Weighted clusters for the mixed-spin (1/2, 1) XY model on a bond-depleted square lattice, J = (1, 0.4, 0.3), Δ = 0

Spins 1/2 (A, C and D sites) and 1 (B sites) sit on an infinite square lattice with 1/4 of its bonds removed. Its 2D cell has eight sites (A1, A2, B1, B2, C1, C2, D1, D2), and D2(−1,0) is D2 shifted by (−1,0) cells. Each cell's twelve bonds form three symmetry classes:
class 1, J₁ = 1: A1–C1, A1–C2, A2–C1, A2–C2 (making squares)
class 2, J₂ = 0.4: B1–D1, B1–D2, B2–D1, B2–D2(−1,0) (making chains)
class 3, J₃ = 0.3: A1–B1, A1–B2, A2–B1(−1,−1), A2–B2(0,−1) (making chains)
H = Σ J (SˣᵢSˣⱼ + SʸᵢSʸⱼ + Δ SᶻᵢSᶻⱼ) counts each bond once, with Δ = 0 and ħ = 1. Bound the ground-state energy per site, e.

Bounds are rounded outwards (lower ones down, upper ones up), and the levels in the term-by-term sum down. Unless stated otherwise, gaps and percentages come from the printed numbers.

Let t₁, t₂, t₃ be the means of ⟨SˣSˣ + SʸSʸ⟩ over each class and z₁, z₂, z₃ those of ⟨SᶻSᶻ⟩ over each class. Then e = 0.5 t₁ + 0.2 t₂ + 0.15 t₃. One bond splits by its total Sᶻ, with levels −0.5, 0.5, 0 in class 1; ±√0.08, 0 in class 2; ±√0.045, 0 in class 3. Term by term, e ≥ −(1/2) × 0.5 − (1/2) × 0.2829 − (1/2) × 0.2122 > −0.4976.

Any state bounds e from above. These repeat a unit along the given cell vectors, perhaps with commuting or disjoint gates on top, so that interval arithmetic can evaluate them on the infinite lattice.
optimized unit | repeated by | e ≤
eight unentangled spins | (1,0) (0,1) | −0.3 + 10⁻⁶
eight spins with 12 commuting gates exp(−iθSᶻSᶻ), one a bond, in local axes | (1,0) (0,1) | −0.3297
one 13-site and one 11-site cluster | (2,−1) (1,1) | −0.3330
two 12-site clusters joined by three 4-site gates | (1,3) (1,0) | −0.3360

For Anderson's cluster bound, spread one cell's total couplings, 4 for t₁, 1.6 for t₂, 1.2 for t₃, 0 for z₁, 0 for z₂ and 0 for z₃, over the matching terms in a cluster, to make an operator W. Averaged over its symmetry copies, ⟨W⟩ = 8e in the ground state, so e ≥ λ/8 for its lowest eigenvalue λ. The weights can be tuned, and other terms added with weights that cancel over equivalent places, since neither changes that average. These are five of 38 clusters tried with tuned weights, each the best trade-off of bound and simplicity in its size range, except IV, picked as a weaker contrast:
I, a class-3 bond with four of its six neighbours: A1, B1, C2, D1, D2, C1
II, A1 with its four neighbours and two further sites: A1, B1, B2, D1, C1, C2, A2
III, a class-3 bond with its six neighbours and two further sites: A1, B1, B2, D1, C2, D2, A2(1,1), C1, A2, B2(1,0)
IV, B1 with its four neighbours and six further sites: B1, A1, A2(1,1), D1, D2, C2, C1(1,1), C1, C2(1,1), A2, A1(1,1)
V, B1 with its four neighbours and eight further sites: B1, A1, A2(1,1), D1, D2, B2, B2(1,0), C2, C1(1,1), C1, C2(1,1), A2, A1(1,1)

The table has certified lower bounds on e, with the number of free weights in brackets. The gap is from a row's best bound to the best trial state's energy, relative to that energy's magnitude, 0.3360.
cluster | sites | bonds by class | equal weights | tuned weights | added one- and two-site terms | added three-site terms | gap | seconds
I | 6 | 2+2+1 | −0.3658 | −0.3658 (4) | −0.3658 (6) | none free | 8.9% | 0.1
II | 7 | 4+2+2 | −0.3566 | −0.3524 (2) | none free | none free | 4.9% | 0.2
III | 10 | 4+4+4 | −0.3578 | −0.3464 (18) | −0.3457 (39) | −0.3457 (111) | 2.9% | 43
IV | 11 | 8+2+2 | −0.3621 | −0.3575 (6) | −0.3575 (8) | none free | 6.4% | 0.7
V | 13 | 8+4+4 | −0.3516 | −0.3453 (10) | −0.3448 (19) | not run | 2.6% | 28
On V, tuned weights close 40% of the gap from −0.3516 and added one- and two-site terms 3.2%. The 10 sites of III beat the 11 of IV by 0.0118.

Number the sites of V from 1 to 13. Each row's terms share its weight evenly.
for | terms | equal weight | mean in a ground state of that W | tuned weight
t₁ | 2–8, 3–9 | 1 | −0.288 | 1.7
t₁ | 2–10, 3–11 | 1 | −0.288 | 1.7
t₁ | 8–12, 9–13 | 1 | −0.343 | 0.3
t₁ | 10–12, 11–13 | 1 | −0.343 | 0.3
t₂ | 1–4, 1–5 | 0.8 | −0.553 | 1.2
t₂ | 4–6, 5–7 | 0.8 | −0.617 | 0.4
t₃ | 1–2, 1–3 | 0.6 | −0.491 | 1.1
t₃ | 2–6, 3–7 | 0.6 | −0.531 | 0.1
z₁ | 2–8, 3–9 | 0 | −0.060 | −0.2
z₁ | 2–10, 3–11 | 0 | −0.060 | −0.2
z₁ | 8–12, 9–13 | 0 | −0.109 | 0.2
z₁ | 10–12, 11–13 | 0 | −0.109 | 0.2
z₂ | 1–4, 1–5 | 0 | −0.089 | −0.2
z₂ | 4–6, 5–7 | 0 | −0.132 | 0.2
z₃ | 1–2, 1–3 | 0 | −0.049 | −0.3
z₃ | 2–6, 3–7 | 0 | −0.068 | 0.3
Equal weights let t₁ be −0.343 on 10–12 but −0.288 on the equivalent 2–8. Tuning gives these two terms the weights 0.15 and 0.85, and both means become −0.318 in a mixture of the tuned W's lowest states. For total Sᶻ = 0, 1, 2, 3, 4, W's lowest levels are −2.7623, −2.7422, −2.6746, −2.5411, −2.3351, and no other sector goes below the least of them. With these rounded weights, interval Cholesky factorization proves W ≥ −2.7623, so e ≥ −0.3453.

That optimum still tells apart operators that the lattice makes equivalent. Added terms equalize the sets (a), (b) and (c) in turn, each the best of up to four tried, using three of the nine further free weights.
set | added terms | mean just before its turn | weight
(a) | SˣSˣ + SʸSʸ on 1–12, 1–13 | −0.438 | 0.26
(a) | SˣSˣ + SʸSʸ on 6–12, 7–13 | −0.474 | −0.26
(b) | Sᶻ₁Sᶻ₁₂, Sᶻ₁Sᶻ₁₃ | −0.017 | −0.18
(b) | Sᶻ₆Sᶻ₁₂, Sᶻ₇Sᶻ₁₃ | −0.009 | 0.18
(c) | (Sᶻ₁)² | 0.474 | 0.07
(c) | (Sᶻ₆)², (Sᶻ₇)² | 0.442 | −0.07
The 16 earlier weights are now 1.83, 1.83, 0.17, 0.17, 1.08, 0.52, 0.88, 0.32, −0.28, −0.28, 0.28, 0.28, 0.04, −0.04, −0.12, 0.12. With this rounding, W ≥ −2.7587, so e ≥ −0.3449, a gain of 0.0004. With unrounded weights, the three steps bring 42%, 25% and 33% of the gain. The table's −0.3448 comes from a separate certificate, with all 19 free weights tuned to seven decimals.

The best lower bound is the table's entry for V with added one- and two-site terms, whose certificate isn't printed. So −0.3448 ≤ e ≤ −0.3360, which is 0.0360 to 0.0448 below the unentangled state's −0.3. Quantum Monte Carlo on 960 sites at temperature 1/20 gives an uncertified −0.3379 ± 0.0001, 78% of the way from the lower bound to the upper.
uncertified mean | optimum of cluster V | best trial state | difference × coefficient in e
t₁ | −0.3186 | −0.3143 | 0.0022
t₂ | −0.5774 | −0.5606 | 0.0034
t₃ | −0.4668 | −0.4452 | 0.0032
z₁ | −0.0802 | −0.0770 | 0.0000
z₂ | −0.1000 | −0.0930 | 0.0000
z₃ | −0.0372 | −0.0304 | 0.0000
The last column adds up to 0.0088, which is cluster V's gap.

Retuning cluster III, without added terms, at other values of Δ gives these bounds, beside some of its uncertified means:
Δ | e ≥ | z₁ | z₂ | z₃
−0.6 | −0.3136 | −0.05 | −0.07 | −0.04
−0.4 | −0.3230 | −0.06 | −0.08 | −0.04
−0.2 | −0.3340 | −0.07 | −0.09 | −0.04
0.2 | −0.3605 | −0.09 | −0.12 | −0.04
0.4 | −0.3760 | −0.10 | −0.13 | −0.05
0.8 | −0.4125 | −0.12 | −0.15 | −0.06
Used as a trial state at another Δ, the original ground state has energy e + (0.5 z₁ + 0.2 z₂ + 0.15 z₃)(Δ), which can't be below that row's bound. Since e ≤ −0.3360, Δ = 0.8 gives 0.5 z₁ + 0.2 z₂ + 0.15 z₃ ≥ (−0.4125 + 0.3360)/0.8 ≥ −0.096 and Δ = −0.6 gives 0.5 z₁ + 0.2 z₂ + 0.15 z₃ ≤ (−0.3136 + 0.3360)/(−0.6) ≤ −0.037.